Weighted clusters for the SU(3) Heisenberg model on the square-hexagon-dodecagon lattice with centred dodecagons, J = (1, 1, 1, 1)

SU(3) spins, each with three colours, sit on the infinite square-hexagon-dodecagon lattice with centred dodecagons. Its 2D cell has 13 sites (A, B1 to B12), and B9(1,−1) is B9 shifted by (1,−1) cells. Each cell's 30 bonds form four symmetry classes:
class 1, J₁ = 1: B1–B3, B2–B9(1,−1), B4–B5, B6–B8(1,−1), B7–B12(0,−1), B10–B11(0,−1) (making dimers)
class 2, J₂ = 1: B1–B5, B2–B6, B3–B4, B7–B10, B8–B9, B11–B12 (making dimers)
class 3, J₃ = 1: B1–B2, B3–B7(1,0), B4–B8(1,0), B5–B11, B6–B10, B9–B12 (making dimers)
class 4, J₄ = 1: A–B1, A–B2, A–B3(−1,0), A–B4(−1,0), A–B5, A–B6, A–B7, A–B8, A–B9, A–B10, A–B11, A–B12 (spokes, making twelve-arm stars)
H = Σ J Pᵢⱼ counts each bond once. Pᵢⱼ swaps two sites' colours. Bound the ground-state energy per site, e.

Bounds are rounded outwards (lower ones down, upper ones up). Unless stated otherwise, gaps and percentages come from the printed numbers.

Let p₁, p₂, p₃, p₄ be the means of ⟨P⟩ over each class. Then e = (6/13)p₁ + (6/13)p₂ + (6/13)p₃ + (12/13)p₄. The contents of Young diagrams with at most three rows show p₁ + p₂ + p₃ + p₄ ≥ −2 on a four-arm star (B1, A, B2, B3, B5) and 12p₄ ≥ −2 on a twelve-arm star. Multiplying by 6/13 and 1/26 and summing gives e ≥ −1.0000.

Any state bounds e from above. These repeat a unit along the given cell vectors, perhaps with commuting or disjoint gates on top, so that interval arithmetic can evaluate them on the infinite lattice.
optimized unit | repeated by | e ≤
13 unentangled spins | (1,0) (0,1) | 10⁻⁶
two 10-site and one 6-site cluster | (1,0) (1,−2) | −0.3475
two 10-site and one 6-site cluster joined by four 3-site and seven 2-site gates | (1,0) (1,−2) | −0.4621

For Anderson's cluster bound, spread one cell's total couplings, 6 for p₁, 6 for p₂, 6 for p₃ and 12 for p₄, over the matching terms in a cluster, to make an operator W. Averaged over its symmetry copies, ⟨W⟩ = 13e in the ground state, so e ≥ λ/13 for its lowest eigenvalue λ. The weights can be tuned, and other terms added with weights that cancel over equivalent places, since neither changes that average. These are four of 28 clusters tried with tuned weights, each the best trade-off of bound and simplicity in its size range, except III, picked as a weaker contrast:
I, a triangle with four of its twelve neighbours: A, B1, B5, B2, B11, B3, B4
II, a triangle with six of its twelve neighbours: A, B1, B5, B2, B11, B3, B4, B6, B12
III, a class-2 bond with its five neighbours and two further sites: B1, B5, A, B3, B4, B2, B11, B10(0,1), B9(1,−1)
IV, a triangle with eight of its twelve neighbours: A, B1, B5, B2, B11, B3, B4, B6, B12, B9, B10

The table has certified lower bounds on e, with the number of free weights in brackets. The gap is from a row's best bound to the best trial state's energy, relative to 1.2313, that state's depth below the infinite-temperature energy 10/13.
cluster | sites | bonds by class | equal weights | tuned weights | added pair terms | added three-site terms | gap | seconds
I | 7 | 2+2+2+4 | −1.1339 | −1.0172 (2) | none free | −1.0157 (3) | 45% | 0.3
II | 9 | 2+4+2+6 | −1.0366 | −0.9151 (4) | −0.9149 (5) | −0.9084 (10) | 36% | 1
III | 9 | 4+2+2+4 | −1.1410 | −0.9916 (3) | −0.9909 (5) | −0.9721 (10) | 41% | 1
IV | 11 | 2+4+4+8 | −0.9753 | −0.8660 (6) | −0.8626 (11) | not run | 33% | 11
On IV, tuned weights close 21% of the gap from −0.9753 and added pair terms 0.66%.

Number the sites of IV from 1 to 11. Each row's terms share its weight evenly.
for | terms | equal weight | mean in a ground state of that W | tuned weight
p₁ | 2–6, 3–7 | 6 | −0.911 | 6
p₂ | 2–3 | 1.5 | 0.123 | 3.14
p₂ | 4–8, 5–9 | 3 | −0.255 | 1.43
p₂ | 6–7 | 1.5 | −0.054 | 1.43
p₃ | 2–4, 3–5 | 3 | −0.826 | 5.74
p₃ | 8–11, 9–10 | 3 | −0.857 | 0.26
p₄ | 1–2, 1–3 | 3 | 0.175 | 5.63
p₄ | 1–4, 1–5 | 3 | 0.141 | 3.16
p₄ | 1–8, 1–9 | 3 | −0.388 | 1.77
p₄ | 1–10, 1–11 | 3 | −0.430 | 1.44
Equal weights let p₄ be −0.430 on 1–10 but 0.175 on the equivalent 1–2. Tuning gives these two terms the weights 0.72 and 2.8, and both means become −0.158 in a mixture of the tuned W's lowest states. For the Young diagrams [5,4,2], [4,4,3], [5,3,3], [6,3,2], [7,2,2], W's lowest levels are −11.2587, −11.2576, −11.0857, −11.0699, −10.4900, and no other sector goes below the least of them. With these rounded weights, interval Cholesky factorization proves W ≥ −11.2587, so e ≥ −0.8661. The table's −0.8660 comes from a separate certificate, with the weights tuned to seven decimals.

That optimum still tells apart operators that the lattice makes equivalent. Added terms equalize the sets (a) and (b) in turn, each the best of up to four tried, using three of the five further free weights.
set | added terms | mean just before its turn | weight
(a) | P on 2–5, 3–4 | 0.527 | −0.4
(a) | P on 2–8, 3–9 | 0.480 | −0.01
(a) | P on 4–11, 5–10 | 0.579 | 0.41
(b) | P on 2–11, 3–10 | 0.287 | 0.56
(b) | P on 4–5 | 0.203 | −0.56
The ten earlier weights are now 6, 3.27, 1.32, 1.41, 5.88, 0.12, 5.61, 3.15, 1.69, 1.55. With this rounding, W ≥ −11.2181, so e ≥ −0.8630, a gain of 0.0031. With unrounded weights, the two steps bring 42% and 58% of the gain. The table's −0.8626 comes from a separate certificate, with all eleven free weights tuned to seven decimals.

The best lower bound is the table's entry for IV with added pair terms, whose certificate isn't printed. So −0.8626 ≤ e ≤ −0.4621, which is 0.4621 to 0.8626 below the unentangled state's 0.
uncertified mean | optimum of cluster IV | best trial state | difference × coefficient in e
p₁ | −0.6903 | −0.2580 | 0.1995
p₂ | −0.0241 | −0.2328 | −0.0963
p₃ | −0.8495 | −0.2558 | 0.2740
p₄ | −0.1525 | −0.1274 | 0.0232
The last column adds up to 0.4004, which differs from cluster IV's gap of 0.4005 owing to rounding.

Retuning cluster II, without added terms, at other values of J₃ gives these bounds, beside its uncertified means:
J₃ | e ≥ | p₁ | p₂ | p₃ | p₄
0.25 | −0.7390 | −0.44 | −0.52 | −0.09 | −0.31
0.5 | −0.7702 | −0.63 | −0.26 | −0.41 | −0.29
0.75 | −0.8316 | −0.64 | −0.14 | −0.65 | −0.27
1.25 | −1.0106 | −0.64 | 0.04 | −0.86 | −0.26
1.5 | −1.1127 | −0.64 | 0.10 | −0.91 | −0.26
2 | −1.3274 | −0.64 | 0.17 | −0.95 | −0.25
Used as a trial state at another J₃, the original ground state has energy e + ((6/13)p₃)(J₃ − 1), which can't be below that row's bound. Since e ≤ −0.4621, J₃ = 0.25 gives p₃ ≤ (−0.7390 + 0.4621)/(−9/26) ≤ 0.800.